Cluster expansion of a lattice gas on the tetragonal lattice of chains: how to share the energy among clusters

The infinite tetragonal lattice of chains consists of the integer points (x, y, z), with metric R² = 3x² + 3y² + z². Each site has an occupation n = 0 or 1, and H = Σ V nᵢnⱼ + Σ W nᵢnⱼnₖ − Σ μ nᵢ, counting each pair once, with couplings labelled by symmetry class. W acts on every image of the straight row (0,0,0), (0,0,1), (0,0,2) (1 per site).

class | R² | example | pairs per site
1 | 1 | (0,0,0) to (0,0,1) | 1
2 | 3 | (0,0,0) to (1,0,0) | 2
3′ | 4 | (0,0,0) to (0,0,2), Δz = ±2 | 1

Bound the ground-state energy per site, E₀, for (V₁, V₂, V₃′, W, μ) = (4, 1, 1, 1, 11), (8, −3, 1, 1, 9) and (10, 1, 3, 1, 3).

With spatial averages θ = ⟨n⟩, P = ⟨nᵢnⱼ⟩ and T = ⟨nᵢnⱼnₖ⟩, the energy per site is E = V₁P₁ + 2V₂P₂ + V₃′P₃′ + WT − μθ. If a cluster's energy ε averages to E over its symmetry images, then E₀ ≥ min ε. Equal shares divide each coefficient by the number of such terms in the cluster. Optimized shares, from a linear program, move weight between terms that are congruent under the lattice's symmetries. Consistent marginals also allow differences of congruent products that are not in H, which average to zero too. Every bound is checked exactly on all states. The clusters need not be nested, and a site's letter also stands for its value.

sites | cluster | terms in θ, P₁, P₂, P₃′, T | states up to symmetry
5 | a (0,0,−1), b (−1,0,0), c (0,0,0), d (1,0,0), e (0,0,1) | 5, 2, 2, 1, 1 | 18
6 | a (0,0,0), b (1,0,0), c (0,0,1), d (1,0,1), e (0,0,2), f (1,0,2) | 6, 4, 3, 2, 2 | 24
8 | a (0,0,−1), b (1,0,−1), c (0,0,0), d (1,0,0), e (0,0,1), f (1,0,1), g (0,0,2), k (1,0,2) | 8, 6, 4, 4, 4 | 76
12 | a (0,0,0), b (1,0,0), c (0,1,0), d (1,1,0), e (0,0,1), f (1,0,1), g (0,1,1), k (1,1,1), l (0,0,2), m (1,0,2), o (0,1,2), p (1,1,2) | 12, 8, 12, 4, 4 | 378
14 | a (0,−1,0), b (−1,0,0), c (0,0,0), d (1,0,0), e (0,1,0), f (0,−1,1), g (−1,0,1), k (1,0,1), l (0,1,1), m (0,−1,2), o (−1,0,2), p (0,0,2), r (1,0,2), s (0,1,2) | 14, 8, 8, 5, 4 | 1422

The 5-site cluster can be checked by hand. The table below lists its states up to symmetry, with their sums of the terms in θ, P₁, P₂, P₃′, T, and their energies.
For (4, 1, 1, 1, 11), equal shares for (θ, P₁, P₂, P₃′, T) are (−11/5, 2, 1, 1, 1), which gives ε₁ ≥ −39/5. Adding (1/5)(a + e) + (6/5)(b + d) − (14/5)c, which averages to 0, gives ε₁′ ≥ −5.
For (8, −3, 1, 1, 9), equal shares are (−9/5, 4, −3, 1, 1), which gives ε₂ ≥ −57/5. Adding −(11/5)(a + e) + (11/5)(b + d), which averages to 0, gives ε₂′ ≥ −7.
For (10, 1, 3, 1, 3), equal shares are (−3/5, 5, 1, 3, 1), which gives ε₃ ≥ −9/5. Adding −(2/5)(a + e) + (3/5)(b + d) − (2/5)c, which averages to 0, gives ε₃′ ≥ −1.

abcde | sums of its terms | 5ε₁ | ε₁′ | 5ε₂ | 5ε₂′ | 5ε₃ | ε₃′
00000 | 0, 0, 0, 0, 0 | 0 | 0 | 0 | 0 | 0 | 0
00001 | 1, 0, 0, 0, 0 | −11 | −2 | −9 | −20 | −3 | −1
00010 | 1, 0, 0, 0, 0 | −11 | −1 | −9 | 2 | −3 | 0
00011 | 2, 0, 0, 0, 0 | −22 | −3 | −18 | −18 | −6 | −1
00100 | 1, 0, 0, 0, 0 | −11 | −5 | −9 | −9 | −3 | −1
00101 | 2, 1, 0, 0, 0 | −12 | −5 | 2 | −9 | 19 | 3
00110 | 2, 0, 1, 0, 0 | −17 | −5 | −33 | −22 | −1 | 0
00111 | 3, 1, 1, 0, 0 | −18 | −5 | −22 | −22 | 21 | 4
01010 | 2, 0, 0, 0, 0 | −22 | −2 | −18 | 4 | −6 | 0
01011 | 3, 0, 0, 0, 0 | −33 | −4 | −27 | −16 | −9 | −1
01110 | 3, 0, 2, 0, 0 | −23 | −5 | −57 | −35 | 1 | 1
01111 | 4, 1, 2, 0, 0 | −24 | −5 | −46 | −35 | 23 | 5
10001 | 2, 0, 0, 1, 0 | −17 | −3 | −13 | −35 | 9 | 1
10011 | 3, 0, 0, 1, 0 | −28 | −4 | −22 | −33 | 6 | 1
10101 | 3, 2, 0, 1, 1 | −3 | −3 | 23 | 1 | 61 | 11
10111 | 4, 2, 1, 1, 1 | −9 | −3 | −1 | −12 | 63 | 12
11011 | 4, 0, 0, 1, 0 | −39 | −5 | −31 | −31 | 3 | 1
11111 | 5, 2, 2, 1, 1 | −15 | −3 | −25 | −25 | 65 | 13

For (4, 1, 1, 1, 11), take particles only where x + y + z ≡ 0 mod 2 (2-site cell, space group I4/mmm). Its moments (θ, P₁, P₂, P₃′, T) are (1/2, 0, 0, 1/2, 0), so E₀ ≤ −5. The table gives a lowest state of each cluster under equal shares, and its lower bounds. Gaps, in brackets, are relative to the ordering energy (a uniformly random configuration’s energy minus this one’s), −29/8 + 5 = 11/8. Consistent marginals gain nothing over optimized shares on these clusters.

sites | lowest state | equal | optimized
5 | 11011 | −39/5 (204%) | −5
6 | 011011 | −31/6 (12%) | −5
8 | 11011011 | −65/12 (30%) | −5
12 | 011010011111 | −31/6 (12%) | −5
14 | 11011000011011 | −192/35 (35%) | −5

So E₀ = −5. On 5 sites equal shares pick 11011, which, averaged over the cluster's symmetries, gives ⟨c⟩ = 0 but ⟨a⟩ = 1, although these are congruent.

For (8, −3, 1, 1, 9), take particles only where z ≡ 0 mod 2 (2-site cell, space group P4/mmm). Its moments are (1/2, 0, 1/2, 1/2, 0), so E₀ ≤ −7. Gaps, in brackets, are relative to the ordering energy, −29/8 + 7 = 27/8. Consistent marginals gain nothing over optimized shares on these clusters.

sites | lowest state | equal | optimized
5 | 01110 | −57/5 (130%) | −7
6 | 110011 | −9 (59%) | −7
8 | 11001111 | −97/12 (32%) | −7
12 | 111100001111 | −9 (59%) | −7
14 | 11111000011111 | −80/7 (131%) | −7

So E₀ = −7. On 5 sites equal shares pick 01110, which gives ⟨b⟩ = 1 but ⟨a⟩ = 0.

For (10, 1, 3, 1, 3), take particles only where x + y − z ≡ 0 mod 3 (3-site cell, space group C2/m). Its moments are (1/3, 0, 0, 0, 0), so E₀ ≤ −1. Gaps, in brackets, are relative to the ordering energy, 19/8 + 1 = 27/8. Consistent marginals gain nothing over optimized shares on these clusters. An entry “same” repeats the bound to its left.

sites | lowest state | equal | optimized
5 | 01011 | −9/5 (24%) | −1
6 | 000110 | −1 | same
8 | 01001001 | −9/8 (3.7%) | −1
12 | 000001101001 | −1 | same
14 | 00000111100100 | −15/14 (2.1%) | −1

So E₀ = −1.

The linear programs for the two largest clusters took 0.2 s on 12 sites and 0.5 s on 14 sites.